A ground-state mean from energy bounds: a multi-spin Ising model in a transverse field on two triangles that share a side

Each site has a spin ½ with Pauli matrices X, Y, Z, and a string is a product of these. Enclose ⟨O⟩ in any ground state, for
  (a) H = −2Z₁Z₂Z₃ − 2Z₂Z₃Z₄ − 5X₁ − 5X₂ − 5X₃ − 5X₄
    O = Z₁Z₂Z₃ + Z₂Z₃Z₄
  (b) H = −2Z₁Z₂Z₃ − 2Z₂Z₃Z₄ − 5X₁ − 4X₂ − 4X₃ − 5X₄
    O = X₁ + X₂ + X₃ + X₄
  (c) H = −Z₁Z₂Z₃ − Z₂Z₃Z₄ − X₁ − X₂ − X₃ − X₄
    O = Z₁Z₂Z₃ + Z₂Z₃Z₄

Bounds are rounded outwards (lower ones down, upper ones up). Percentages come from the rounded numbers as printed.

(a) For an upper bound, take these blocks side by side (unnormalized, with Z = 1 on ↑):
  |↑⟩ + |↓⟩ on site 1, with ⟨X₁⟩ = 1, ⟨Z₁⟩ = 0
  7|↑↑↑⟩ + 6|↑↑↓⟩ + 6|↑↓↑⟩ + 7|↑↓↓⟩ + 6|↓↑↑⟩ + 7|↓↑↓⟩ + 7|↓↓↑⟩ + 6|↓↓↓⟩ on sites 2, 3 and 4, with ⟨X₂⟩ = ⟨X₃⟩ = ⟨X₄⟩ = 84/85, ⟨Z₂Z₃⟩ = 0, ⟨Z₂Z₃Z₄⟩ = 13/85
A term's mean is the product of its parts' means in the blocks. This gives ⟨H⟩ = −2·(13/85) − 5 − 5·(84/85) − 5·(84/85) − 5·(84/85) = −1711/85 ≤ −20.1294.

If K = H + λO has ⟨K⟩ ≥ L in every state, then in a ground state λ⟨O⟩ is at least L minus the trial energy.

For λ = 3/2, K = −(1/2)Z₁Z₂Z₃ − (1/2)Z₂Z₃Z₄ − 5X₁ − 5X₂ − 5X₃ − 5X₄. On any set of mutually anticommuting strings P, Σ⟨P⟩² ≤ 1, because the operator Σ⟨P⟩P has the mean Σ⟨P⟩² and squares to that same number. These inequalities can be added with weights. The weighted sets
  1 × {Z₁Z₂Z₃, X₁}
  1 × {Z₁Z₂Z₃, X₂}
  1 × {Z₂Z₃Z₄, X₃}
  1 × {Z₂Z₃Z₄, X₄}
add up to 2⟨Z₁Z₂Z₃⟩² + 2⟨Z₂Z₃Z₄⟩² + ⟨X₁⟩² + ⟨X₂⟩² + ⟨X₃⟩² + ⟨X₄⟩² ≤ 4. By Cauchy–Schwarz, with each squared coupling divided by its coefficient in that sum,
  ⟨K⟩² ≤ 4·((1/4)/2 + (1/4)/2 + 25 + 25 + 25 + 25) = 401,
so ⟨O⟩ ≥ (−√401 + 20.1294)/(3/2) ≥ 0.069.

For λ = −2, K = −4Z₁Z₂Z₃ − 4Z₂Z₃Z₄ − 5X₁ − 5X₂ − 5X₃ − 5X₄. The weighted sets
  1 × {Z₁Z₂Z₃, X₁}
  1 × {Z₁Z₂Z₃, X₂}
  1 × {Z₂Z₃Z₄, X₃}
  1 × {Z₂Z₃Z₄, X₄}
add up to 2⟨Z₁Z₂Z₃⟩² + 2⟨Z₂Z₃Z₄⟩² + ⟨X₁⟩² + ⟨X₂⟩² + ⟨X₃⟩² + ⟨X₄⟩² ≤ 4. By Cauchy–Schwarz,
  ⟨K⟩² ≤ 4·(16/2 + 16/2 + 25 + 25 + 25 + 25) = 464,
so ⟨O⟩ ≤ (√464 − 20.1294)/2 ≤ 0.706.

Hence 0.069 ≤ ⟨O⟩ ≤ 0.706, which is 16% of [−2, 2]. Numerically (uncertified) ⟨O⟩ ≈ 0.269.

(b) For an upper bound, take these blocks side by side:
  6|↑↑↑⟩ + 5|↑↑↓⟩ + 5|↑↓↑⟩ + 6|↑↓↓⟩ + 5|↓↑↑⟩ + 6|↓↑↓⟩ + 6|↓↓↑⟩ + 5|↓↓↓⟩ on sites 1, 2 and 3, with ⟨X₁⟩ = ⟨X₂⟩ = ⟨X₃⟩ = 60/61, ⟨Z₂Z₃⟩ = 0, ⟨Z₁Z₂Z₃⟩ = 11/61
  |↑⟩ + |↓⟩ on site 4, with ⟨X₄⟩ = 1, ⟨Z₄⟩ = 0
This gives ⟨H⟩ = −2·(11/61) − 5·(60/61) − 4·(60/61) − 4·(60/61) − 5 = −1107/61 ≤ −18.1475.

For λ = 2, K = −2Z₁Z₂Z₃ − 2Z₂Z₃Z₄ − 3X₁ − 2X₂ − 2X₃ − 3X₄. The weighted sets
  3 × {Z₁Z₂Z₃, X₁}
  2 × {Z₁Z₂Z₃, X₂}
  2 × {Z₂Z₃Z₄, X₃}
  3 × {Z₂Z₃Z₄, X₄}
add up to 5⟨Z₁Z₂Z₃⟩² + 5⟨Z₂Z₃Z₄⟩² + 3⟨X₁⟩² + 2⟨X₂⟩² + 2⟨X₃⟩² + 3⟨X₄⟩² ≤ 10. By Cauchy–Schwarz,
  ⟨K⟩² ≤ 10·(4/5 + 4/5 + 9/3 + 4/2 + 4/2 + 9/3) = 116,
so ⟨O⟩ ≥ (−√116 + 18.1475)/2 ≥ 3.688.

From above we keep the trivial ⟨O⟩ ≤ 4.

Hence 3.688 ≤ ⟨O⟩ ≤ 4.000, which is 3.9% of [−4, 4]. Numerically ⟨O⟩ ≈ 3.928.

(c) For an upper bound, start from the state with X₁ = X₂ = X₃ = X₄ = 1. With c = cos θ and s = sin θ, U = exp(iθG/2) has U†PU = cP + i·sPG if P anticommutes with G. Apply U in turn for
  G = Z₂Z₃Y₄, c₁ = 24/25, s₁ = 7/25
  G = Y₁Z₂Z₃, c₂ = 24/25, s₂ = 7/25
Only products of the fixed strings have nonzero means in the starting state, so ⟨Z₁Z₂Z₃⟩ = s₂ = 7/25, ⟨Z₂Z₃Z₄⟩ = s₁ = 7/25, ⟨X₁⟩ = c₂ = 24/25, ⟨X₂⟩ = ⟨X₃⟩ = c₁c₂ = 576/625, ⟨X₄⟩ = c₁ = 24/25. This gives ⟨H⟩ = −7/25 − 7/25 − 24/25 − 576/625 − 576/625 − 24/25 = −4.3232.

For λ = 1/2, K = −(1/2)Z₁Z₂Z₃ − (1/2)Z₂Z₃Z₄ − X₁ − X₂ − X₃ − X₄. The weighted sets
  1 × {Z₁Z₂Z₃, X₁}
  1 × {Z₁Z₂Z₃, X₂}
  1 × {Z₂Z₃Z₄, X₃}
  1 × {Z₂Z₃Z₄, X₄}
add up to 2⟨Z₁Z₂Z₃⟩² + 2⟨Z₂Z₃Z₄⟩² + ⟨X₁⟩² + ⟨X₂⟩² + ⟨X₃⟩² + ⟨X₄⟩² ≤ 4. By Cauchy–Schwarz,
  ⟨K⟩² ≤ 4·((1/4)/2 + (1/4)/2 + 1 + 1 + 1 + 1) = 17,
so ⟨O⟩ ≥ (−√17 + 4.3232)/(1/2) ≥ 0.400.

For λ = −1, K = −2Z₁Z₂Z₃ − 2Z₂Z₃Z₄ − X₁ − X₂ − X₃ − X₄. The weighted sets
  1 × {Z₁Z₂Z₃, X₁}
  1 × {Z₁Z₂Z₃, X₂}
  1 × {Z₂Z₃Z₄, X₃}
  1 × {Z₂Z₃Z₄, X₄}
add up to 2⟨Z₁Z₂Z₃⟩² + 2⟨Z₂Z₃Z₄⟩² + ⟨X₁⟩² + ⟨X₂⟩² + ⟨X₃⟩² + ⟨X₄⟩² ≤ 4. By Cauchy–Schwarz,
  ⟨K⟩² ≤ 4·(4/2 + 4/2 + 1 + 1 + 1 + 1) = 32,
so ⟨O⟩ ≤ (√32 − 4.3232) ≤ 1.334.

Hence 0.400 ≤ ⟨O⟩ ≤ 1.334, which is 23% of [−2, 2]. Numerically ⟨O⟩ ≈ 0.690.